The order of the low levels of Li₂H⁵⁺ (isosceles triangle with apex angle 90°, R = 0.6 bohr)

Two electrons move in the continuum around fixed nuclei: Li(1) and H are each a distance R from Li(2), at an angle of 90°, where R = 0.6. In atomic units Ĥ = h₁ + h₂ + 1/r₁₂, with h = −∇²/2 − 3/r_Li(1) − 3/r_Li(2) − 1/r_H. Energies omit the nuclear repulsion, 3/0.6 + 9/0.6 + 3/0.8485 ≈ 23.536. The point group is Cs, with Li(1) at (0.35, 0, 0), Li(2) at (−0.23, −0.15, 0) and H at (−0.37, 0.44, 0). Levels are numbered 1¹A′, 2¹A′, … in each sector. How much of their order can be proved?

Bounds are rounded outwards (lower ones down, upper ones up). Gaps come from the printed numbers.

The states of h below −1.93 are counted by the eigenvalues above 1 of its Birman–Schwinger kernel. Expanding that in 1518 Sturmians, with a bound on the rest, shows that eigenvalue number 15 is at most 0.923, so there are only 14: 10×a′ + 4×a″. Gaussian orbitals |i⟩ approximate those, and 6×a′ + 3×a″ more allow for correlation. Bounds on their residuals prove h ≥ Σ eᵢ|i⟩⟨i| − 1.93(1 − P), where P projects on all 23. These are the main ones used below, with their radius about the centre of charge, their mean inverse distance from each kind of centre (which shows where they sit) and their e:

orbital | √⟨r²⟩ | ⟨1/r_Li(1)⟩ | ⟨1/r_Li(2)⟩ | ⟨1/r_H⟩ | e
1a′ | 0.488 | 2.59 | 2.82 | 1.55 | −11.890
2a′ | 0.706 | 2.36 | 2.12 | 1.37 | −7.177
3a′ | 0.915 | 1.25 | 1.41 | 1.68 | −5.419
1a″ | 0.974 | 1.24 | 1.28 | 1.07 | −4.968
4a′ | 1.3 | 1.00 | 1.08 | 0.83 | −4.159
5a′ | 1.7 | 0.91 | 0.85 | 0.80 | −2.980

Without repulsion a configuration has its bare energy, the sum of its e. A state with an electron outside P is only known to lie above −11.890 − 1.93 = −13.820, a ceiling on every bound from these orbitals. Bazley's projection restores part of the repulsion: by Cauchy–Schwarz, 1/r₁₂ is at least the operator that is (Q r₁₂ Q)⁻¹ on a set Q of configurations and 0 elsewhere, so that replacement lowers every level. Here Q holds all 529 products, and the true Ĥ in the same space gives upper bounds (16 s). Each gap is relative to the level's distance below the one-electron ion at −11.888.

level | leading configuration (uncertified) | its bare energy | lower | upper | gap
1¹A′ | (1a′)² 99% | −11.890 − 11.890 = −23.780 | −21.900 | −21.765 | 1.4%
1³A′ | 1a′ 2a′ over 99% | −11.890 − 7.177 = −19.067 | −17.846 | −17.816 | 0.51%
2¹A′ | 1a′ 2a′ 97% | −11.890 − 7.177 = −19.067 | −17.259 | −17.089 | 3.3%
2³A′ | 1a′ 3a′ 99% | −11.890 − 5.419 = −17.309 | −16.229 | −16.205 | 0.56%
3¹A′ | 1a′ 3a′ 97% | −11.890 − 5.419 = −17.309 | −16.015 | −15.940 | 1.9%
1³A″ | 1a′ 1a″ 99% | −11.890 − 4.968 = −16.858 | −15.807 | −15.785 | 0.56%
1¹A″ | 1a′ 1a″ 97% | −11.890 − 4.968 = −16.858 | −15.639 | −15.578 | 1.7%
3³A′ | 1a′ 4a′ 98% | −11.890 − 4.159 = −16.049 | −15.221 | −15.205 | 0.48%
4¹A′ | 1a′ 4a′ 96% | −11.890 − 4.159 = −16.049 | −15.108 | −15.053 | 1.7%
4³A′ | 1a′ 5a′ 94% | −11.890 − 2.980 = −14.870 | −14.198 | −14.151 | 2.1%
5¹A′ | 1a′ 5a′ 96% | −11.890 − 2.980 = −14.870 | −14.142 | −14.045 | 4.5%

The same calculation puts every other level at −14.016 or above, so exactly 6·1 + 5·3 = 21 states lie lower, counting each level's spin and spatial degeneracy. The proved order is 1¹A′ < 1³A′ < 2¹A′ < 2³A′ < 3¹A′ < 1³A″ < 1¹A″ < 3³A′ < 4¹A′ < 4³A′ < 5¹A′.

Separate Temple–Lehmann bounds with correlated Gaussians narrow 1¹A′ to [−21.7729444, −21.7728909], 1³A′ to [−17.819105, −17.818682], 2¹A′ to [−17.1133, −17.1068], 3¹A′ to [−15.961, −15.948], 1³A″ to [−15.79186, −15.78819] and 4¹A′ to [−15.080, −15.062].

Where one configuration makes up at least half of both a triplet and a singlet of the same symmetry, the best of these enclosures test Hund's rule. The means are those of the pure configuration in each spin:

configuration | levels | ⟨r₁₂⟩ | ⟨1/r₁₂⟩ | singlet − triplet | lower level
1a′ 2a′ | 1³A′, 2¹A′ | 0.909, 0.647 | 1.27, 2.11 | [0.705382, 0.712305] | triplet
1a′ 3a′ | 2³A′, 3¹A′ | 1.03, 0.900 | 1.13, 1.46 | [0.244, 0.281] | triplet
1a′ 1a″ | 1³A″, 1¹A″ | 1.06, 0.946 | 1.11, 1.38 | [0.14919, 0.21386] | triplet
1a′ 4a′ | 3³A′, 4¹A′ | 1.34, 1.31 | 0.869, 1.06 | [0.125, 0.159] | triplet
1a′ 5a′ | 4³A′, 5¹A′ | 1.65, 1.64 | 0.736, 0.831 | [0.009, 0.153] | triplet